Raising a lower bound a few operators at a time: one N–Cl σ bond and one N–H σ bond of chloramine

Chloramine (ClH₂N, SMILES NCl). Bond lengths in Å: N–Cl 1.75; N–H4 1.02. We keep 4 electrons in 4 localized RHF/6-31G orbitals, and freeze the other 22. Filled in the mean field: 1 = σ(N–H4), 2 = σ(N–Cl). Empty: 3 = σ*(N–Cl), 4 = σ*(N–H4).

Let a_p and b_p remove an up and a down electron from orbital p, and E_pq = a_p†a_q + b_p†b_q. Then H = Σ h_pq E_pq + ½ Σ (pq|rs) (E_pq E_rs − δ_qr E_ps) is defined by these rounded integrals, with h_pq = h_qp and (pq|rs) = (qp|rs) = (rs|pq). Any others are set to zero. That can drop small repulsion integrals. With that and the rounding, this H is only a model of the active space. Energies are in millihartree.
h11 = −2497, h22 = −2189, h33 = −1590, h44 = −1425, h12 = −173, h13 = −55, h14 = −224, h23 = −307, h24 = −29, h34 = −34
(11|11) = 769, (11|22) = 434, (11|33) = 457, (11|44) = 677, (22|22) = 587, (22|33) = 545, (22|44) = 398, (33|33) = 553, (33|44) = 420, (44|44) = 660
(12|12) = 24, (13|13) = 28, (14|14) = 170, (23|23) = 159, (24|24) = 15, (34|34) = 20
(11|12) = 10, (11|13) = 4, (11|14) = 54, (11|23) = 147, (11|24) = 24, (11|34) = −4, (22|12) = 35, (22|13) = 29, (22|14) = 91, (22|23) = 38, (22|24) = −2, (22|34) = 2, (33|12) = 25, (33|13) = 20, (33|14) = 112, (33|23) = 66, (33|24) = −6, (33|34) = −6, (44|14) = 4, (44|23) = 131, (44|24) = 20, (44|34) = −8
(12|13) = 24, (12|14) = 16, (12|23) = 8, (12|24) = 12, (12|34) = 16, (13|14) = 6, (13|24) = 14, (13|34) = 20, (14|23) = 60, (14|24) = −13, (14|34) = −8, (23|24) = 2, (23|34) = −10, (24|34) = 15

E₀ is the lowest energy of this finite-basis H for N↑ = 2 up and N↓ = 2 down electrons. Write u_p = a_p†a_p and d_p = b_p†b_p for the occupations. ⟨H⟩ is linear in the moments, the expectation values of normal-ordered products, which make up the reduced density matrices (RDMs). As H is real, we can take the state to be real, so that a product and its adjoint have the same moment. We also average every state over exchanging up and down, so that ⟨d1⟩ = ⟨u1⟩ and so on. Minimizing ⟨H⟩ over all values of the moments that meet a chosen set of necessary conditions is a semidefinite program, and gives a lower bound (the variational 2-RDM method, or bootstrap).

The N-representability conditions that we impose are:
- Sum rules: ⟨(N↑ − 2)X⟩ = ⟨(N↓ − 2)X⟩ = 0, where X is 1, a_p†a_q or b_p†b_q.
- Box bounds: a product of occupations has a moment between 0 and 1, and any other moment is within ±0.5.
- ⟨A†A⟩ ≥ 0 for each single operator A that is a product of one or two creators or annihilators.
- The square O†O has ⟨O†O⟩ ≥ 0 for every real combination O of the operators in a chosen basis, so that their moment matrix ⟨A†B⟩ is positive semidefinite. It has a block for each way of changing N↑ and N↓, up to exchanging them: a†a (with b†b and 1), a†b, aa, ba, a†a†, a†b†, a and a†. Complete blocks give the P (pair), Q (hole pair) and G (particle–hole) conditions.

This H is small enough to diagonalize, so we do that first. To make a trial state, we take the main kets of the exact lowest state, and optimize and round their amplitudes. This trial state, which we don't normalize, gives an upper bound. In its kets, pq creates the singlet pair a_p†b_q† + a_q†b_p†, and pp creates a_p†b_p†.
ψ = 500|11 22⟩ − 62|11 33⟩ − 44|22 44⟩ − 8|14 23⟩ − 7|22 33⟩ + 6|12 34⟩ − 6|12 44⟩ + 6|33 44⟩ − 5|12 33⟩ − 3|11 44⟩ + 2|11 23⟩ − 2|14 22⟩
Its energy is U ≈ −6368.649, and its correlation energy, counted from its first ket, is 41. The orbitals hold 1.98, 1.97, 0.03 and 0.02 electrons. By the gap we mean U minus the lower bound, and by a gain or loss a rise or fall of the lower bound. We also solve with complete blocks beforehand, and use that bound and E₀ to judge our progress and decide when to stop.

We start with an empty basis. The bound is then −9594.

At each step we look for single operators or small groups that would rule out the current minimizer, and shortlist them, mainly by cheap estimates that use ψ. We try each candidate by solving again, and keep the one that raises the bound most per operator. Those that we show or work through are picked afterwards: the winner, and a sample that favours large gains and violations. Choices are made before rounding, and ties or very near ties are broken arbitrarily. Gains, losses and computed bounds follow from the rounded gaps, so a very small gain or loss shows as zero. Moments, matrix entries, weights and other diagnostics are each rounded from unrounded values, so they can disagree in the last digits, or show as zero when small. Numbers are computed in floating point unless they are called proved. Proved bounds are rounded outwards, and the windows between them come from the printed numbers, as do percentages. By the minimizer we mean the optimal moments, taken near their analytic centre if they aren't unique.

The dual solution is a certificate: it writes ⟨H⟩ as the bound plus nonnegative terms, such as weighted squares. A term's slack is its value in ψ, so the slacks add up to the gap and show where the bound, or ψ, falls short. In a tight certificate, an operator's square can therefore have a large weight only if the operator nearly annihilates ψ. A certificate's split into squares isn't unique, so squares that we quote in different places can come from different splits.

Step 1. The gap is 3225. We try 22 candidates, and show 4.
Terms with most slack, taking at most one from each block: 346(0.5 − ⟨a1†a2⟩) has 172; 340(0.5 + ⟨a1†b4†b1a4⟩) has 170.
The off-diagonal moments that lower the minimizer's energy most, relative to ψ, are ⟨a1†a2⟩ = 0.5 (0.00 in ψ; coefficient −692 in ⟨H⟩, counting every term with this moment), ⟨d1a2†a3⟩ = −0.5 (0.00 in ψ; coefficient 588 in ⟨H⟩) and ⟨d4a2†a3⟩ = −0.5 (0.00 in ψ; coefficient 524 in ⟨H⟩).
Gains from some candidates: a1†a4, a2†a3, b1†b4 and b2†b3 → 537; a2†b2 and a3†b3 → 159; a1†b2†, a2†b1†, a2†b2† and a3†b1† → 246; a1†b4† and a4†b1† → 170.
A larger group can help where its members can't. So when progress is slow, we may also add many of a block's operators at once, and repeatedly drop those that the certificate needs least. Of the groups along the way that are small enough for one step (never over 14) and keep over 15% of the gain that the pruning starts with, we take the one that gains most per operator. Blocks that are hardly violated or lack fewer than four operators are left out. A dash means that the operators added gain too little to be worth pruning, or that pruning left no such group.
block | lowest eigenvalue if complete | missing operators | gain from all | group left by pruning | its gain | per operator
a†a | −5.1 | 33 | 3217 | a1†a4, a2†a3, b1†b4, d2, b2†b3, b3†b2, d3, b4†b1 | 1385 | 173
a†b | −3.0 | 16 | 2881 | a1†b1, a1†b3, a1†b4, a2†b1, a2†b2, a2†b3, a2†b4, a3†b1, a3†b2, a3†b3, a3†b4, a4†b1, a4†b4 | 2605 | 200
aa | −1.2 | 6 | 578 | a3a1, a4a1, a3a2, a4a2 | 416 | 104
ba | −3.7 | 16 | 2650 | b1a1, b2a1, b3a1, b4a1, b1a2, b2a2, b3a2, b2a3, b3a3, b1a4, b2a4, b3a4, b4a4 | 2482 | 191
a†a† | −1.2 | 6 | 578 | a1†a3†, a1†a4†, a2†a3†, a2†a4† | 416 | 104
a†b† | −4.0 | 16 | 2782 | a1†b1†, a1†b2†, a1†b3†, a1†b4†, a2†b2†, a2†b3†, a3†b2†, a3†b3†, a3†b4†, a4†b1†, a4†b2†, a4†b3†, a4†b4† | 2607 | 201
a | −0.50 | 4 | 84 | – | – | –
a† | −0.50 | 4 | 196 | – | – | –
We keep a1†b1†, a1†b2†, a1†b3†, a1†b4†, a2†b2†, a2†b3†, a3†b2†, a3†b3†, a3†b4†, a4†b1†, a4†b2†, a4†b3† and a4†b4†.

In tables, O combines the new operators, and perhaps some already in the basis, so that its square has a negative average at the minimizer.

Steps 2 to 4, showing only what we keep:
step | gap | add | O | ⟨O†O⟩ | in ψ | gain
2 | 618 | a3†b1† | a1†b2† + a3†b1† | −1.0 | 0.01 | 111
3 | 507 | a2†b1† | a1†b2† + a2†b1† | −1.0 | <0.01 | 49
4 | 458 | a2†a1, a3†a4 | a2†a1 − a3†a4 | −1.0 | 0.04 | 83

Step 5. The gap is 375. We try 37 candidates, and show 9.
Terms with most slack: 184(0.5 − ⟨a1†a2†a4a3⟩) has 89; the square of a1†b1† + 0.96 a4†b2† + 0.82 a4†b4† + 0.77 a1†b3† + … with weight 41 has 75.
(a) The minimizer has ⟨u4a2†a3⟩ = 0.5 (0.00 in ψ; coefficient 464 in ⟨H⟩), ⟨u3a1†a4⟩ = −0.48 (0.00 in ψ; coefficient 368 in ⟨H⟩), ⟨a1†a2†a4a3⟩ = 0.5 (0.02 in ψ; coefficient −184 in ⟨H⟩), ⟨u1⟩ = 0.97, ⟨u4⟩ = 0.02, ⟨u1u3⟩ = 0.04, ⟨u2u4⟩ = 0.02, ⟨u3u4⟩ = 0 and ⟨a1†a4⟩ = 0.02. For O = a2†a4 + a3†a4 − 0.6 a3†a1,
⟨O†O⟩ = [⟨u4⟩ − ⟨u2u4⟩] + [⟨u4⟩ − ⟨u3u4⟩] + 0.36[⟨u1⟩ − ⟨u1u3⟩] − 2⟨u4a2†a3⟩ − 1.2⟨a1†a2†a4a3⟩ − 1.2[⟨a1†a4⟩ − ⟨u3a1†a4⟩] = 0.00 + 0.02 + 0.33 − 1.00 − 0.60 − 0.60 = −1.85, against 0.35 in ψ.
Adding a2†a4 and a3†a1 would constrain ⟨a1†a2†a4a3⟩, ⟨u2a1†a4⟩ and ⟨u4a2†a3⟩, whose box-bound terms have slack 89 + 26 + 14 = 129. They gain 102, and separately they gain 38 and 24.
(b) The minimizer has ⟨a3†a4⟩ = 0.49 (0.00 in ψ; coefficient −136 in ⟨H⟩) and ⟨u3⟩ = 0.05. For O = u3 − a3†a4,
⟨O†O⟩ = ⟨u3⟩ + [⟨u4⟩ − ⟨u3u4⟩] − 2⟨a3†a4⟩ = 0.05 + 0.02 − 0.98 = −0.91, against 0.027 in ψ.
Adding u3 gains 59.
(c) The minimizer has ⟨a2†b4†b3a4⟩ = −0.09 (0.00 in ψ; coefficient 60 in ⟨H⟩). For O = b2†b4 + 0.9 a3†a4,
⟨O†O⟩ = [⟨u4⟩ − ⟨u2u4⟩] + 0.81[⟨u4⟩ − ⟨u3u4⟩] + 1.8⟨a2†b4†b3a4⟩ = 0.000 + 0.016 − 0.162 = −0.146, against 0.008 in ψ.
Adding b2†b4 gains 2.
Gains from other candidates: a2†a4 → 38; a4†a1 → 7; b1†b3 → 6; a2a1 and a4a3 → 64; a1†a2† and a3†a4† → 64; a2†b4† → 15.
We keep u3, which counts the up electrons in σ*(N–Cl).

Step 6. The gap is 316. We try 36 candidates, and show 6.
Off the diagonal, the energy is lowered most by ⟨u1a2†a3⟩ = −0.47 (0.00 in ψ; coefficient 492 in ⟨H⟩), ⟨u3a1†a4⟩ = −0.5 (0.00 in ψ; coefficient 368 in ⟨H⟩) and ⟨a1†a2†a4a3⟩ = 0.5 (0.02 in ψ; coefficient −184 in ⟨H⟩).
The minimizer has ⟨u4a1†a3⟩ = 0.5 (0.00 in ψ; coefficient 32 in ⟨H⟩), ⟨u4⟩ = 0.02, ⟨u1u4⟩ = 0 and ⟨u3u4⟩ = 0. For O = a1†a4 + a3†a4,
⟨O†O⟩ = [⟨u4⟩ − ⟨u1u4⟩] + [⟨u4⟩ − ⟨u3u4⟩] − 2⟨u4a1†a3⟩ = 0.02 + 0.02 − 1.00 = −0.96, against 0.02 in ψ.
Adding a1†a4 would constrain ⟨u3a1†a4⟩ and ⟨u4a1†a3⟩, whose box-bound terms have slack 15 + 8 = 23. It gains 49.
Other candidates:
add | O | ⟨O†O⟩ | in ψ | gain
a2†a3 | a2†a1 − a2†a3 | −0.93 | 0.032 | 25
a2†a3, a2†a4, a3†a1 | a2†a1 + a2†a4 − 0.8 a2†a3 − 0.5 a3†a1 | −3.3 | 0.26 | 158
a4†a3 | a2†a1 + a4†a3 | −0.92 | 0.032 | 4
a2a1, a4a3 | a4a3 − 0.4 a2a1 | −0.25 | 0.14 | 68
a1†a2†, a3†a4† | a1†a2† − 0.4 a3†a4† | −0.25 | 0.14 | 68
We keep a2†a3, a2†a4 and a3†a1. The new certificate has a3†a1 in the square of a2†a4 − 0.21 a3†a1 + 0.11 a3†a4 − 0.05 u3 + …, with weight 439, and its cross terms with a3†a1 supply all of the coefficient −184 of ⟨a1†a2†a4a3⟩ in ⟨H⟩.

Step 7. The gap is 158.0. We try 34 candidates, and show 11.
Terms with most slack: the square of a4†b2† + 0.8 a1†b3† + 0.52 a1†b2† + 0.46 a3†b1† + … with weight 202 has 32; 35(0.5 + ⟨a3†b3†b4a4⟩) has 17.
(a) The minimizer has ⟨a3†b3†b4a4⟩ = −0.5 (0.00 in ψ; coefficient 40 in ⟨H⟩), ⟨u3⟩ = 0.04, ⟨u4⟩ = 0.04 and ⟨u3u4⟩ = 0. For O = a3†a4 + b4†b3,
⟨O†O⟩ = [⟨u4⟩ − ⟨u3u4⟩] + [⟨u3⟩ − ⟨u3u4⟩] + 2⟨a3†b3†b4a4⟩ = 0.04 + 0.04 − 1.00 = −0.92, against 0.029 in ψ.
Adding b4†b3 gains 19.5.
(b) The minimizer has ⟨a2†b4†b2a4⟩ = −0.5 (0.00 in ψ; coefficient 30 in ⟨H⟩) and ⟨u2u4⟩ = 0. For O = a2†a4 + b2†b4,
⟨O†O⟩ = 2[⟨u4⟩ − ⟨u2u4⟩] + 2⟨a2†b4†b2a4⟩ = 0.08 − 1.00 = −0.92, against 0.001 in ψ.
Adding b2†b4 gains 20.5.
Gains from other candidates: a1†a4 → 1.3; b1†b4 → 14.8; b2†b3 → 8.8; d3 → 14.4; b3†b4 → 14.2; a2†b2 and a4†b4 → 14.6; a3†b4 and a4†b3 → 17.6; b3a3 and b4a4 → 17.5; a2†b4† → 15.7.
We keep b2†b4, which moves an electron from σ*(N–H4) to σ(N–Cl). Since b2†b4 takes an electron from the nearly empty σ*(N–H4), it nearly annihilates ψ, and its square averages to only 0.0007 there. The new certificate has b2†b4 in the square of u3 − 0.89 b2†b4 + 0.81 a2†a3 − 0.28 a2†a4 + …, with weight 61, and its cross terms with b2†b4 supply all of the coefficient 30 of ⟨a2†b4†b2a4⟩ in ⟨H⟩.

If a square averages to −v at the minimizer, forcing it up to zero should raise the bound by about kv²/2, where k is its stiffness. A new operator often gains more than that, since it allows other squares too. One extra solve gives the stiffness of every square: 1/k = gᵀ(∇²Φ)⁻¹g, where g is the gradient of that average with respect to the independent moments, and Φ = −μ Σ log det is the interior-point solver's barrier, summed over the blocks and scalar inequalities, at the central path's point with μ = gap/200. These estimates can be a poor guide, so we leave them out at steps where box bounds account for much of the gap.

Step 8. The gap is 137.5. We try 32 candidates, and show 11.
(a) The minimizer has ⟨a3†b4†b3a4⟩ = −0.5 (0.00 in ψ; coefficient 40 in ⟨H⟩), ⟨u4⟩ = 0.04 and ⟨u3u4⟩ = 0.00. For O = a3†a4 + b3†b4,
⟨O†O⟩ = 2[⟨u4⟩ − ⟨u3u4⟩] + 2⟨a3†b4†b3a4⟩ = 0.08 − 1.00 = −0.92, against 0.019 in ψ.
Adding b3†b4 would give the enlarged matrix the lowest eigenvalue −0.48, whose eigenvector's square has stiffness 230, which suggests a gain of 26. It gains 12.2.
(b) The minimizer has ⟨a3†b3†b4a4⟩ = −0.5 (0.00 in ψ; coefficient 40 in ⟨H⟩) and ⟨u3⟩ = 0.04. For O = a3†a4 + b4†b3,
⟨O†O⟩ = [⟨u4⟩ − ⟨u3u4⟩] + [⟨u3⟩ − ⟨u3u4⟩] + 2⟨a3†b3†b4a4⟩ = 0.04 + 0.04 − 1.00 = −0.92, against 0.029 in ψ.
Adding b4†b3 would give eigenvalue −0.47 and stiffness 950, so we expect 105. It gains 16.8.
(c) The minimizer has ⟨u3d3⟩ = 0.01 and ⟨u4d4⟩ = 0.00. For O = b3a3 + b4a4,
⟨O†O⟩ = ⟨u3d3⟩ + ⟨u4d4⟩ + 2⟨a3†b3†b4a4⟩ = 0.01 + 0.00 − 1.00 = −0.99, against 0.03 in ψ.
Adding b3a3 and b4a4 would give eigenvalue −0.50 and stiffness 990, so we expect 124. They gain 16.1.
Gains from other candidates: a4†a3 → 5.8; a4†a3 and b3†b4 → 32.0; a4†a3, b3†b4 and b4†b3 → 33.4; a4†a3 and b4†b3 → 30.2; b1†b3 → 12.9; b4†b1 → 3.0; d4 → 12.4; a3†b4 and a4†b3 → 16.3.
We keep b4†b3, which moves an electron from σ*(N–Cl) to σ*(N–H4). Since b4†b3 takes an electron from the nearly empty σ*(N–Cl), it nearly annihilates ψ, and its square averages to only 0.016 there. The new certificate has b4†b3 in the square of a2†a4 + 0.58 a3†a4 − 0.48 a2†a1 + 0.27 b4†b3 + …, with weight 101, and its cross terms with b4†b3 supply 32 of the coefficient 40 of ⟨a3†b3†b4a4⟩ in ⟨H⟩.

Step 9. The gap is 120.7. We try 31 candidates, and show 11.
Slack in each block or other part of the certificate, leaving out any that rounds to zero: box bounds 14, single operators 5, a†a 22, a†b† 80.
(a) The minimizer has ⟨a1†a4†a3a2⟩ = −0.5 (0.00 in ψ; coefficient 8 in ⟨H⟩), ⟨u1⟩ = 0.96, ⟨u2⟩ = 0.96, ⟨u3⟩ = 0.04, ⟨u4⟩ = 0.04, ⟨u1u4⟩ = 0.04 and ⟨u2u3⟩ = 0.04. For O = a1†a4† + a2†a3†,
⟨O†O⟩ = [1 − ⟨u1⟩ − ⟨u4⟩ + ⟨u1u4⟩] + [1 − ⟨u2⟩ − ⟨u3⟩ + ⟨u2u3⟩] + 2⟨a1†a4†a3a2⟩ = 0.04 + 0.04 − 1.00 = −0.92, against less than 0.001 in ψ.
Adding a1†a4† and a2†a3† would give eigenvalue −0.46 and stiffness 120, so we expect 13. They gain 3.6.
(b) The minimizer has ⟨d4a2†a3⟩ = −0.084 (0.00 in ψ; coefficient 524 in ⟨H⟩). For O = a2†a3 + 0.8 d4,
⟨O†O⟩ = [⟨u3⟩ − ⟨u2u3⟩] + 0.64⟨u4⟩ + 1.6⟨d4a2†a3⟩ = 0.000 + 0.026 − 0.134 = −0.108, against 0.022 in ψ.
Adding d4 would give eigenvalue −0.084 and stiffness 3100, so we expect 11. It gains 14.6.
(c) The minimizer has ⟨a3†b4†b3a4⟩ = −0.5 (0.00 in ψ; coefficient 40 in ⟨H⟩) and ⟨u3u4⟩ = 0.00. For O = a3†a4 + b3†b4,
⟨O†O⟩ = 2[⟨u4⟩ − ⟨u3u4⟩] + 2⟨a3†b4†b3a4⟩ = 0.08 − 1.00 = −0.92, against 0.019 in ψ.
Adding b3†b4 would give eigenvalue −0.47 and stiffness 290, so we expect 32. It gains 12.5.
Gains from other candidates: a1†a2, b1†b2 and b3†b4 → 17.5; a1†a3 → 4.6; a1†a4 → 1.3; a4†a3 → 13.4; b1†b4 → 12.7; d3 → 10.3; a3†b3 and a4†b4 → 9.2; b4a3 and b3a4 → 9.0.
We keep d4, which counts the down electrons in σ*(N–H4). The new certificate has d4 in the square of d4 − 0.87 u3 + 0.48 b2†b4 + 0.41 a2†a3 + …, with weight 187, and its cross terms with d4 supply 153 of the coefficient 524 of ⟨d4a2†a3⟩ in ⟨H⟩.

Step 10. The gap is 106.1. We try 31 candidates, and show 10.
Off the diagonal, the energy is lowered most by ⟨d3a1†a4⟩ = −0.11 (0.00 in ψ; coefficient 448 in ⟨H⟩), ⟨a1†a4⟩ = 0.03 (0.00 in ψ; coefficient −896 in ⟨H⟩), ⟨a1†b1†b4a4⟩ = −0.18 (−0.09 in ψ; coefficient 340 in ⟨H⟩) and ⟨a1†a2†a4a3⟩ = 0.17 (0.02 in ψ; coefficient −184 in ⟨H⟩).
The minimizer has ⟨d4a1†a4⟩ = 0.12 (0.00 in ψ; coefficient 16 in ⟨H⟩), ⟨u1d4⟩ = 0 and ⟨u4d4⟩ = 0.01. For O = b1a4 − 0.9 b4a4,
⟨O†O⟩ = ⟨u1d4⟩ + 0.81⟨u4d4⟩ − 1.8⟨d4a1†a4⟩ = 0.00 + 0.01 − 0.22 = −0.21, against 0.007 in ψ.
Adding b1a4 and b4a4 would give eigenvalue −0.12 and stiffness 2300, so we expect 17. They gain 15.7.
Other candidates:
add | lowest eigenvector of the enlarged matrix | eigenvalue −v | eigenvector's square in ψ | k | kv²/2 | gain
a1†a2 | 0.7 a3†a4 + 0.7 a1†a2 + 0.03 b4†b3 − 0.03 a2†a1 + … | −0.47 | 0.009 | 140 | 15 | 4.1
a1†a4 | 0.7 a1†a4 − 0.7 d4 + 0.1 u3 + 0.09 a2†a3 + … | −0.11 | 0.010 | 2500 | 15 | 14.5
a4†a3 | 0.7 a4†a3 + 0.5 a2†a1 + 0.5 b4†b3 + … | −0.68 | 0.016 | 220 | 51 | 14.5
b1†b4 | 0.7 b1†b4 + 0.6 u3 − 0.1 d4 − 0.1 a3†a4 + … | −0.094 | 0.013 | 3400 | 15 | 14.1
b3†b1 | 0.7 b2†b4 − 0.4 u3 + 0.3 d4 − 0.2 b3†b1 + … | −0.020 | 0.036 | 16000 | 3.2 | 4.8
b3†b4 | 0.7 b3†b4 + 0.7 a3†a4 − 0.2 a2†a3 − 0.04 a3†a1 + … | −0.50 | 0.011 | 650 | 81 | 14.9
a3†b3, a4†b4 | 0.7 a4†b4 − 0.7 a3†b3 | −0.48 | 0.002 | 650 | 75 | 10.6
a4a1, a3a2 | 0.7 a4a1 + 0.7 a3a2 | −0.47 | <0.001 | 140 | 15 | 3.8
b4a3, b3a4 | 0.7 b4a3 + 0.7 b3a4 | −0.47 | 0.002 | 670 | 74 | 10.5
We keep b3†b4, which moves an electron from σ*(N–H4) to σ*(N–Cl). The new certificate has b3†b4 in the square of d4 + 0.76 a2†a3 − 0.65 u3 − 0.57 b3†b4 − 0.38 a3†a4 + …, with weight 53, and its cross terms with b3†b4 supply 23 of the coefficient 40 of ⟨a3†b4†b3a4⟩ in ⟨H⟩.

Step 11. The gap is 91.2. We try 30 candidates, and show 7.
Terms with most slack: the square of a1†b3† + 0.68 a1†b2† + 0.45 a3†b1† + 0.45 a4†b2† + … with weight 240 has 24; the square of a2†a4 − 0.19 a3†a1 + 0.18 d4 − 0.07 u3 + … with weight 474 has 15.
add | eigenvector | −v | in ψ | k | kv²/2 | gain
a1†a2 | 0.7 a3†a4 + 0.7 a1†a2 − 0.05 u3 − 0.03 d4 + … | −0.48 | 0.009 | 160 | 18 | 4.0
a1†a3 | 0.7 a2†a4 − 0.7 a1†a3 − 0.09 a3†a1 − 0.05 b3†b4 + … | −0.47 | 0.007 | 160 | 18 | 5.1
a1†a4 | 0.7 a1†a4 − 0.7 d4 − 0.2 b3†b4 + 0.1 u3 + … | −0.12 | 0.010 | 2500 | 18 | 19.6
b1†b2 | 0.7 b3†b4 + 0.7 b1†b2 − 0.03 a2†a3 + … | −0.47 | 0.009 | 160 | 18 | 4.8
b1†b4 | 0.7 b1†b4 + 0.6 u3 − 0.3 a3†a4 − 0.1 d4 + … | −0.11 | 0.012 | 3000 | 18 | 19.8
b4a1, b4a4 | 0.7 b4a1 − 0.7 b4a4 | −0.12 | 0.004 | 2600 | 19 | 18.8
a1†a4†, a2†a3† | 0.7 a2†a3† + 0.7 a1†a4† | −0.47 | <0.001 | 160 | 18 | 3.8
We keep b1†b4, which moves an electron from σ*(N–H4) to σ(N–H4).

Step 12. The gap is 71.4. We try 29 candidates, and show 7.
Slack by part: box bounds 4, single operators 2, a†a 26, a†b† 39.
Off the diagonal, the energy is lowered most by ⟨a1†b1†b4a4⟩ = −0.18 (−0.09 in ψ; coefficient 340 in ⟨H⟩), ⟨a1†a2†a4a3⟩ = 0.18 (0.02 in ψ; coefficient −184 in ⟨H⟩), ⟨a1†b2†b3a4⟩ = −0.13 (−0.03 in ψ; coefficient 240 in ⟨H⟩) and ⟨a2†b2†b3a3⟩ = −0.19 (−0.12 in ψ; coefficient 318 in ⟨H⟩).
add | eigenvector | −v | in ψ | k | kv²/2 | gain
a1†a2 | 0.7 a1†a2 + 0.7 a3†a4 + … | −0.50 | 0.009 | 190 | 24 | 4.4
a1†a3 | 0.7 a2†a4 − 0.7 a1†a3 − 0.09 a3†a1 − 0.06 b4†b3 + … | −0.48 | 0.007 | 200 | 23 | 7.3
a4†a3 | 0.7 a2†a1 + 0.7 a4†a3 + … | −0.49 | 0.016 | 190 | 23 | 4.0
b1†b2 | 0.7 b3†b4 + 0.7 b1†b2 + … | −0.50 | 0.009 | 190 | 24 | 5.4
b3†b2 | 0.7 a2†a3 + 0.7 b1†b4 + 0.2 b3†b2 + 0.1 d4 + … | −0.048 | 0.028 | 7100 | 8.2 | 15.3
b4†b1 | 0.6 a2†a3 − 0.6 a2†a4 − 0.3 b4†b3 + 0.1 b4†b1 + … | −0.0094 | 0.021 | 24000 | 1.1 | 1.3
a1†b3, a1†b4, a3†b3 | 0.8 a3†b3 − 0.5 a1†b4 − 0.4 a1†b3 | −0.044 | 0.0025 | 1500 | 1.5 | 1.9
We keep b3†b2, which moves an electron from σ(N–Cl) to σ*(N–Cl). To see why a2†a3 and b3†b2 go together, note that a2†a3|11 33⟩ = b3†b2|11 22⟩. These kets have amplitudes −62 and 500 in ψ, so they cancel in a2†a3 + 0.12 b3†b2. Its square averages to 0.0012 in ψ, against 0.016 for a2†a3 alone. The new certificate has b3†b2 in the square of a2†a3 + 0.82 b1†b4 + 0.24 b3†b2 + 0.21 u3 + …, with weight 339, and its cross terms with b3†b2 supply 166 of the coefficient 318 of ⟨a2†b2†b3a3⟩ in ⟨H⟩.

Step 13. The gap is 56.1. We try 27 candidates, and show 9.
Terms with most slack: the square of a1†b1† − 0.64 a1†b2† − 0.4 a2†b1† − 0.39 a3†b1† + … with weight 361 has 13; the square of b1†b4 + 0.67 a2†a3 + 0.65 u3 − 0.41 d4 + … with weight 280 has 9.
add | eigenvector | −v | in ψ | k | kv²/2 | gain
a1†a3 | 0.7 a1†a3 − 0.7 a2†a4 + 0.08 b4†b3 + 0.06 a3†a1 + … | −0.49 | 0.003 | 250 | 30 | 8.0
a1†a4 | 0.7 a1†a4 + 0.5 a2†a3 + 0.4 b1†b4 − 0.3 d4 + … | −0.028 | 0.020 | 9300 | 3.6 | 8.7
a3†a2 | 0.8 b1†b4 + 0.3 u3 + 0.3 a2†a3 + 0.1 a3†a2 + … | −0.011 | 0.024 | 44000 | 2.7 | 4.2
a4†a1 | 0.7 b1†b4 + 0.6 a2†a3 + 0.2 a4†a1 + 0.2 b3†b2 + … | −0.042 | 0.024 | 15000 | 13 | 15.1
b1†b2 | 0.7 b3†b4 + 0.7 b1†b2 + 0.03 a3†a1 + … | −0.49 | 0.010 | 240 | 29 | 5.2
b1†b3 | 0.7 b1†b3 − 0.7 b2†b4 + 0.05 u3 + 0.04 a3†a4 + … | −0.48 | 0.001 | 250 | 29 | 5.9
a4a1, a3a2 | 0.7 a4a1 + 0.7 a3a2 | −0.50 | <0.001 | 240 | 30 | 4.0
b1a3, b1a4, b3a4 | 0.6 b3a4 + 0.6 b1a3 − 0.4 b1a4 | −0.060 | 0.0069 | 1400 | 2.5 | 3.3
a1†a4†, a2†a3† | 0.7 a2†a3† + 0.7 a1†a4† | −0.50 | <0.001 | 240 | 30 | 4.0
We keep a4†a1, which moves an electron from σ(N–H4) to σ*(N–H4). Note that b1†b4|22 44⟩ = a4†a1|11 22⟩. These kets have amplitudes −44 and 500 in ψ, so they cancel in b1†b4 + 0.088 a4†a1. Its square averages to 0.0012 in ψ, against 0.0089 for b1†b4 alone. The new certificate has a4†a1 in the square of b1†b4 + 0.74 a2†a3 + 0.44 u3 + 0.17 a4†a1 + …, with weight 329, and its cross terms with a4†a1 supply 110 of the coefficient 340 of ⟨a1†b1†b4a4⟩ in ⟨H⟩.

Step 14. The gap is 41.0. We try 26 candidates, and show 10.
Slack by part: box bounds 4.1, single operators 0.1, a†a 11.6, a†b† 25.2.
Terms with most slack: the square of a1†b2† + 0.59 a2†b1† + 0.57 a3†b1† + 0.28 a4†b2† + … with weight 289 has 10; the square of d4 − 0.91 u3 − 0.91 b1†b4 − 0.48 a2†a1 + … with weight 177 has 6.
(a) The minimizer has ⟨a1†a4†a3a2⟩ = −0.5 (0.00 in ψ; coefficient 8 in ⟨H⟩), ⟨u2⟩ = 0.97, ⟨u4⟩ = 0.03, ⟨u1u2⟩ = 0.95 and ⟨u3u4⟩ = 0.00. For O = b1†b2 + b3†b4,
⟨O†O⟩ = [⟨u2⟩ − ⟨u1u2⟩] + [⟨u4⟩ − ⟨u3u4⟩] + 2⟨a1†a4†a3a2⟩ = 0.02 + 0.03 − 1.00 = −0.95, against 0.02 in ψ.
Adding b1†b2 would give eigenvalue −0.48 and stiffness 330, so we expect 38. It gains 4.9.
(b) The minimizer has ⟨u3⟩ = 0.03, ⟨u1u3⟩ = 0.03 and ⟨u2u4⟩ = 0.02. For O = a1†a3 − a2†a4,
⟨O†O⟩ = [⟨u3⟩ − ⟨u1u3⟩] + [⟨u4⟩ − ⟨u2u4⟩] + 2⟨a1†a4†a3a2⟩ = 0.00 + 0.01 − 1.00 = −0.99, against less than 0.01 in ψ.
Adding a1†a3 would give eigenvalue −0.50 and stiffness 330, so we expect 41. It gains 8.9.
Gains from other candidates: a1†a2 → 4.3; a1†a4 → 6.4; a3†a2 → 5.7; b1†b3 → 6.5; a1†b3, a1†b4 and a3†b3 → 2.9; a1†b4, a3†b3 and a3†b4 → 3.6; a4a1 and a3a2 → 4.0; a1†a4† and a2†a3† → 4.0.
We keep a1†a3, which moves an electron from σ*(N–Cl) to σ(N–H4). The new certificate has a1†a3 in the square of a1†a3 − 0.66 d4 − 0.64 a2†a3 + 0.6 u3 + …, with weight 79.

Step 15. The gap is 32.1. We try 25 candidates, and show 9.
Off the diagonal, the energy is lowered most by ⟨a1†b2†b3a4⟩ = −0.14 (−0.03 in ψ; coefficient 240 in ⟨H⟩), ⟨a1†b1†b4a4⟩ = −0.13 (−0.09 in ψ; coefficient 340 in ⟨H⟩) and ⟨a2†b2†b3a3⟩ = −0.16 (−0.12 in ψ; coefficient 318 in ⟨H⟩).
add | eigenvector | −v | in ψ | k | kv²/2 | gain
a1†a4 | 0.7 a1†a4 + 0.7 a2†a3 + 0.2 b3†b2 − 0.2 a1†a3 + … | −0.042 | 0.017 | 7200 | 6.4 | 7.2
a1†a4, b4†b1 | 0.7 a1†a4 + 0.7 a2†a3 + 0.2 b3†b2 + 0.2 b4†b1 + … | −0.076 | 0.020 | 4100 | 12 | 16.6
a3†a2 | b1†b4 − 0.1 b2†b4 + 0.1 a4†a1 + 0.1 a3†a2 + … | −0.017 | 0.015 | 32000 | 4.6 | 8.5
a3†a2, b2†b3 | 0.7 b2†b3 + 0.7 b1†b4 + 0.2 a3†a2 + 0.2 a4†a1 + … | −0.075 | 0.020 | 4500 | 13 | 16.5
a4†a2 | 0.7 b1†b4 − 0.5 b2†b4 + 0.2 a1†a3 − 0.05 a4†a2 + … | −0.0020 | 0.0060 | 68000 | 0.1 | 0.5
b1†b3 | 0.7 b1†b3 − 0.5 b1†b4 + 0.3 a3†a4 − 0.3 a2†a1 + … | −0.0072 | 0.0061 | 11000 | 0.3 | 0.6
b3†b1 | 0.5 a2†a4 − 0.5 a2†a3 + 0.5 a1†a3 + 0.05 b3†b1 + … | −0.0019 | 0.0056 | 39000 | 0.1 | 0.3
b4†b1 | 0.9 a2†a3 − 0.2 a2†a4 + 0.2 b3†b2 + 0.1 b4†b1 + … | −0.019 | 0.015 | 28000 | 5.1 | 6.7
a1†b2, a2†b1 | 0.8 a1†b2 + 0.6 a2†b1 | −0.0066 | 0.0082 | 19000 | 0.4 | 0.6
We keep a3†a2, which moves an electron from σ(N–Cl) to σ*(N–Cl). The new certificate has a3†a2 in the square of b1†b4 − 0.25 d4 + 0.23 a2†a3 + 0.08 a3†a2 + …, with weight 817, and its cross terms with a3†a2 supply 131 of the coefficient 240 of ⟨a1†b2†b3a4⟩ in ⟨H⟩.

Step 16. The gap is 23.63. We try 25 candidates, and show 9.
Slack by part: box bounds 0.1, single operators 0.8, a†a 12.9, a†b† 9.8.
Terms with most slack: the square of b1†b4 − 0.43 d4 + 0.33 u3 − 0.16 a3†a4 + … with weight 671 has 6; the square of a1†b2† + 0.64 a4†b2† + 0.58 a4†b1† + 0.47 a2†b1† + … with weight 194 has 5.
Off the diagonal, the energy is lowered most by ⟨a2†b2†b3a3⟩ = −0.16 (−0.12 in ψ; coefficient 318 in ⟨H⟩), ⟨a1†b2†b3a4⟩ = −0.08 (−0.03 in ψ; coefficient 240 in ⟨H⟩) and ⟨a2†a3⟩ = 0.013 (0.004 in ψ; coefficient −1228 in ⟨H⟩).
add | eigenvector | −v | in ψ | k | kv²/2 | gain
a1†a4 | 0.7 a2†a3 + 0.6 a1†a4 + 0.2 b3†b2 + 0.1 b1†b4 + … | −0.026 | 0.010 | 14000 | 4.7 | 5.07
a4†a2 | 0.8 b1†b4 − 0.5 b2†b4 + 0.4 a1†a3 − 0.07 a4†a2 + … | −0.0045 | 0.0073 | 33000 | 0.33 | 1.30
u4 | 0.6 b1†b4 − 0.4 u4 + 0.4 d4 + 0.4 a2†a3 + … | −0.0031 | 0.0049 | 36000 | 0.17 | 0.74
b1†b2 | 0.6 b1†b2 − 0.5 b4†b3 − 0.4 a2†a1 − 0.3 a2†a4 + … | −0.0083 | 0.013 | 21000 | 0.72 | 0.89
b2†b1 | 0.5 b2†b1 − 0.5 b3†b4 − 0.4 a2†a1 + 0.3 a3†a4 + … | −0.0076 | 0.014 | 12000 | 0.35 | 0.53
b2†b3 | 0.7 b2†b3 + 0.6 b1†b4 + 0.2 a3†a2 + 0.1 a4†a1 + … | −0.042 | 0.0077 | 8700 | 7.7 | 8.06
b4†b1 | 0.8 a2†a3 − 0.5 a2†a4 + 0.1 b3†b2 + 0.09 b4†b1 + … | −0.0088 | 0.0066 | 32000 | 1.2 | 2.67
a2†b1, a2†b2, a3†b4 | 0.7 a3†b4 − 0.5 a2†b2 + 0.5 a2†b1 | −0.0091 | 0.0050 | 18000 | 0.75 | 1.28
b2a2, b3a2, b3a3 | 0.9 b3a3 − 0.4 b3a2 + 0.2 b2a2 | −0.015 | 0.0019 | 13000 | 1.5 | 2.28
We keep b2†b3, which moves an electron from σ*(N–Cl) to σ(N–Cl). Note that b2†b3|11 33⟩ = a3†a2|11 22⟩. These kets have amplitudes −62 and 500 in ψ, so they cancel in b2†b3 + 0.12 a3†a2. Its square averages to 0.0012 in ψ, against 0.016 for b2†b3 alone. The new certificate has b2†b3 in the square of b2†b3 + 0.61 a2†a3 + 0.37 b1†b4 + 0.26 a2†a4 + …, with weight 355.

Step 17. The gap is 15.57. We try 24 candidates, and show 7.
Terms with most slack: the square of b1†b4 − 0.35 d4 + 0.27 u3 + 0.17 a2†a3 + … with weight 766 has 3.8; the square of a1†b2† + 0.45 a4†b2† + 0.43 a4†b1† − 0.43 a1†b1† + … with weight 223 has 2.6.
Off the diagonal, the energy is lowered most by ⟨a2†a3⟩ = 0.014 (0.004 in ψ; coefficient −1228 in ⟨H⟩), ⟨a1†b1†b4a4⟩ = −0.112 (−0.087 in ψ; coefficient 340 in ⟨H⟩) and ⟨a2†b2†b3a3⟩ = −0.142 (−0.122 in ψ; coefficient 318 in ⟨H⟩).
add | eigenvector | −v | in ψ | k | kv²/2 | gain
u1 | 0.6 a2†a4 + 0.5 a2†a3 + 0.4 b2†b3 − 0.02 u1 + … | −0.00039 | 0.0033 | 120000 | 0.01 | 0.04
a1†a2 | 0.5 a3†a4 + 0.5 a1†a2 − 0.4 d4 + 0.4 a2†a1 + … | −0.0024 | 0.0071 | 23000 | 0.07 | 0.19
a1†a4 | 0.6 a1†a4 − 0.4 a1†a3 − 0.3 d4 + 0.3 b1†b4 + … | −0.0070 | 0.0045 | 8300 | 0.20 | 0.86
a4†a2 | 0.8 b1†b4 − 0.4 b2†b4 + 0.3 a1†a3 − 0.08 a4†a2 + … | −0.0047 | 0.0063 | 53000 | 0.59 | 1.37
b1†b2 | 0.7 b1†b2 + 0.4 b4†b3 − 0.4 a2†a1 − 0.2 a3†a4 + … | −0.0094 | 0.0052 | 23000 | 1.0 | 1.46
a4a1, a4a2 | 0.9 a4a1 − 0.5 a4a2 | −0.0045 | 0.0015 | 57000 | 0.58 | 1.34
a1†a3†, a2†a3† | 0.9 a2†a3† + 0.5 a1†a3† | −0.0045 | 0.0015 | 57000 | 0.58 | 1.34
We keep b1†b2, which moves an electron from σ(N–Cl) to σ(N–H4). The new certificate has b1†b2 in the square of b1†b2 + 0.76 b1†b4 − 0.66 d4 + 0.23 u3 + …, with weight 102, and its cross terms with b1†b2 supply 47 of the coefficient 100 of ⟨d3a1†a2⟩ in ⟨H⟩.

Step 18. The gap is 14.11. We try 23 candidates, and show 12.
(a) The minimizer has ⟨u3d4⟩ = 0.0163 (0.001 in ψ), ⟨u1⟩ = 0.984, ⟨u2⟩ = 0.976, ⟨u3⟩ = 0.024, ⟨u4⟩ = 0.016, ⟨u1u4⟩ = 0, ⟨u1d2⟩ = 0.967, ⟨u1d3⟩ = 0.017, ⟨u2u3⟩ = 0 and ⟨u2d4⟩ = 0.0107. For O = d4 − 0.9 u3 − 0.7 u2 + 0.7 d1,
⟨O†O⟩ = ⟨u4⟩ + 0.81⟨u3⟩ + 0.49⟨u2⟩ + 0.49⟨u1⟩ − 1.8⟨u3d4⟩ − 1.4⟨u2d4⟩ + 1.4⟨u1u4⟩ + 1.26⟨u2u3⟩ − 1.26⟨u1d3⟩ − 0.98⟨u1d2⟩ = 0.9958 (diagonal) − 1.0134 (cross terms) = −0.0176, against 0.0024 in ψ.
Adding u2 and d1 would give eigenvalue −0.010 and stiffness 42000, so we expect 2.1. They gain 4.73, and separately they gain 0.15 and 0.07.
(b) The minimizer has ⟨a1†b1†b4a4⟩ = −0.112 (−0.087 in ψ; coefficient 340 in ⟨H⟩), ⟨u4d4⟩ = 0.004 (0.008 in ψ) and ⟨u1d1⟩ = 0.98. For O = b4a4 + 0.1 b1a1,
⟨O†O⟩ = ⟨u4d4⟩ + 0.01⟨u1d1⟩ + 0.2⟨a1†b1†b4a4⟩ = 0.0040 + 0.0098 − 0.0224 = −0.0086, against 0.00046 in ψ.
Adding b1a1 and b4a4 would give eigenvalue −0.0085 and stiffness 19000, so we expect 0.69. They gain 0.72.
Gains from other candidates: the constant → 0.07; a1†a4 → 0.80; u2 → 0.15; a4†a2 → 1.01; b1†b3 → 0.45; b2†b1 → 0.27; d2 → 0.11; b3†b1 → 0.16; b4†b1 → 0.73; b4†b2 → 0.11.
We keep u2 and d1. Note that u2|11 22⟩ = d1|11 22⟩. So this ket of ψ is annihilated by u2 − d1. Its square averages to 0.023 in ψ, against 1.0 for u2 alone. The new certificate has d1 in the square of d4 − 0.89 b1†b4 + 0.85 b2†b3 − 0.72 u2 + 0.71 d1 + …, with weight 230.

With 34 operators added, the bound is −6378.03 and the gap is 9.38. We stop here to keep the program small.

Gains from completing one block: a†a → 4.98; a†b → 3.68; aa → 0.79; ba → 2.81; a†a† → 0.79; a†b† → 0.00.
Completing every block, which gives all of P, Q and G, would leave a gap of 1.290. Adding the T1 and T2 conditions as well, ⟨O†O + OO†⟩ ≥ 0 for every cubic O, would leave 0.144.

To see which of the first 17 choices still matter, we take each out of the final basis in turn:
operators | gain when added | loss if removed now
a1†b1†, a1†b2†, a1†b3†, a1†b4†, a2†b2†, a2†b3†, a3†b2†, a3†b3†, a3†b4†, a4†b1†, a4†b2†, a4†b3†, a4†b4† | 2607 | 330
a3†b1† | 111 | 28.1
a2†b1† | 49 | 24.2
a2†a1, a3†a4 | 83 | 36.6
u3 | 59 | 29.4
a2†a3, a2†a4, a3†a1 | 158 | 26.8
b2†b4 | 20.5 | 16.89
b4†b3 | 16.8 | 21.1
d4 | 14.6 | 9.72
b3†b4 | 14.9 | 20.7
b1†b4 | 19.8 | 46.5
b3†b2 | 15.3 | 9.86
a4†a1 | 15.1 | 23.8
a1†a3 | 8.9 | 4.82
a3†a2 | 8.5 | 13.75
b2†b3 | 8.06 | 9.37
b1†b2 | 1.46 | 2.34

The sum-of-squares certificate for the conditions that we chose, rounded to rational numbers and verified in exact arithmetic, proves E₀ ≥ −6378.03. These are some of its main squares:
weight | operator | slack
990 | b1†b4 − 0.23 d4 + 0.21 a2†a3 + 0.2 u3 + … | 1.4
532 | b2†b3 + 0.41 d4 − 0.33 u3 − 0.32 u2 + … | 0.8
418 | a1†b1† + 0.3 a2†b2† − 0.16 a1†b3† + 0.15 a1†b2† + … | 0.6
256 | a2†a3 − 0.34 a2†a1 − 0.29 a1†a3 + 0.29 b1†b2 + … | 0.9
116 | b1†b2 − 0.91 d4 + 0.58 b4†b3 + 0.57 u3 + … | 1.2
115 | a2†b2† − 0.19 a3†b2† − 0.17 a3†b1† + 0.13 a3†b3† + … | 0.2
Note that a2†b2†|11 33⟩ = a3†b3†|11 22⟩. These kets have amplitudes −62 and 500 in ψ, so they cancel in a2†b2† + 0.12 a3†b3†. Its square averages to 0.00006 in ψ, against 0.015 for a2†b2† alone.

With the trial state, we have proved −6378.03 ≤ E₀ ≤ −6368.64, a window of 9.39, or 23% of ψ's correlation energy. Our earlier diagonalization gave E₀ ≈ −6368.79, so the lower bound is off by 9.24 and the upper by 0.15.